A ring of 13 squares around 1/3 of a flux quantum

· · A · ·
B C D E F
G ○ ○ H I
J K L M ·

A flux f = 1/3 threads the hole ○, and the lettered unit squares are field-free, with Neumann walls. Bound the lowest eigenvalue λ₁ of the continuum magnetic Laplacian.

Bounds, including those on the difference between two levels, are rounded outwards (lower ones down, upper ones up). Gaps and that difference come from the printed bounds.

For an upper bound, let ψ have constant modulus, and let its phase change only across the strips from the hole to the outside: C, G, K and L of length 1; AD and HI of length 2. They add like resistors, to Σ1/length = 5, so λ₁ ≤ (2π/3)²/(13×5) ≤ 0.0675.

From below, split ψ into its means on the squares and a remainder, which costs at least π². That gives 1/λ₁ ≤ 1/a + 1/π², where a is the lowest level of the squares' graph Laplacian, with the phase 2π/3 on JK. Less 0.0334, that matrix has these Gaussian pivots:

square | neighbours | diagonal | pivot
A | D | 0.9666 | 0.967
B | C G | 1.9666 | 1.967
C | B D | 1.9666 | 1.458
D | A C E | 2.9666 | 1.246
E | D F H | 2.9666 | 2.164
F | E I | 1.9666 | 1.505
G | B J | 1.9666 | 1.136
H | E I M | 2.9666 | 2.337
I | F H | 1.9666 | 0.550
J | G K | 1.9666 | 1.030
K | J L | 1.9666 | 0.996
L | K M | 1.9666 | 0.963
M | H L | 1.9666 | 0.00046

All 13 are positive, so a > 0.0334 and λ₁ ≥ 0.0332. On Crouzeix–Raviart triangles of diameter h:

h | edges | Liu's bound | linear Ritz | gap/Ritz | time
1 | 90 | 0.0370 | 0.0471 | 21% | 9 ms
1/2 | 336 | 0.0395 | 0.0436 | 9.4% | 20 ms
1/4 | 1296 | 0.0406 | 0.0423 | 4.0% | 30 ms
1/8 | 5088 | 0.04109 | 0.04173 | 1.5% | 0.1 s

Given Liu's bound on a higher level, Lehmann–Goerisch with quartic elements encloses two.

f | graph bound | given | λ₁ | λ₂ | strips' bound
1/16 | 0.00120 | λ₃ ≥ 0.452 | 0.001505 to 0.001507 | 0.3075 to 0.3077 | π²/4160 ≤ 0.00238
1/8 | 0.00483 | λ₃ ≥ 0.483 | 0.006007 to 0.006009 | 0.2807 to 0.2808 | π²/1040 ≤ 0.00950
1/4 | 0.0190 | λ₃ ≥ 0.563 | 0.02373 to 0.02374 | 0.2172 to 0.2173 | π²/260 ≤ 0.0380
1/3 | 0.0332 | λ₃ ≥ 0.618 | 0.04140 to 0.04141 | 0.1771 to 0.1772 | 4π²/585 ≤ 0.0675
3/8 | 0.0414 | λ₃ ≥ 0.643 | 0.05153 to 0.05154 | 0.1589 to 0.1590 | 9π²/1040 ≤ 0.0855
7/16 | 0.0536 | λ₃ ≥ 0.675 | 0.06665 to 0.06666 | 0.1359 to 0.1360 | 49π²/4160 ≤ 0.117
1/2 | 0.0602 | λ₃ ≥ 0.689 | 0.07479 to 0.07480 | 0.1252 to 0.1253 | π²/65 ≤ 0.152

At f = 1/2 they avoid crossing by 0.0504 to 0.0506, and the lower quartic state has these probabilities, in percent and uncertified:

   ·    · 11.6    ·    ·
 3.1  6.4 10.6 13.0 14.3
 0.8    ○    ○ 11.7 13.6
<0.1  1.2  4.8  8.9    ·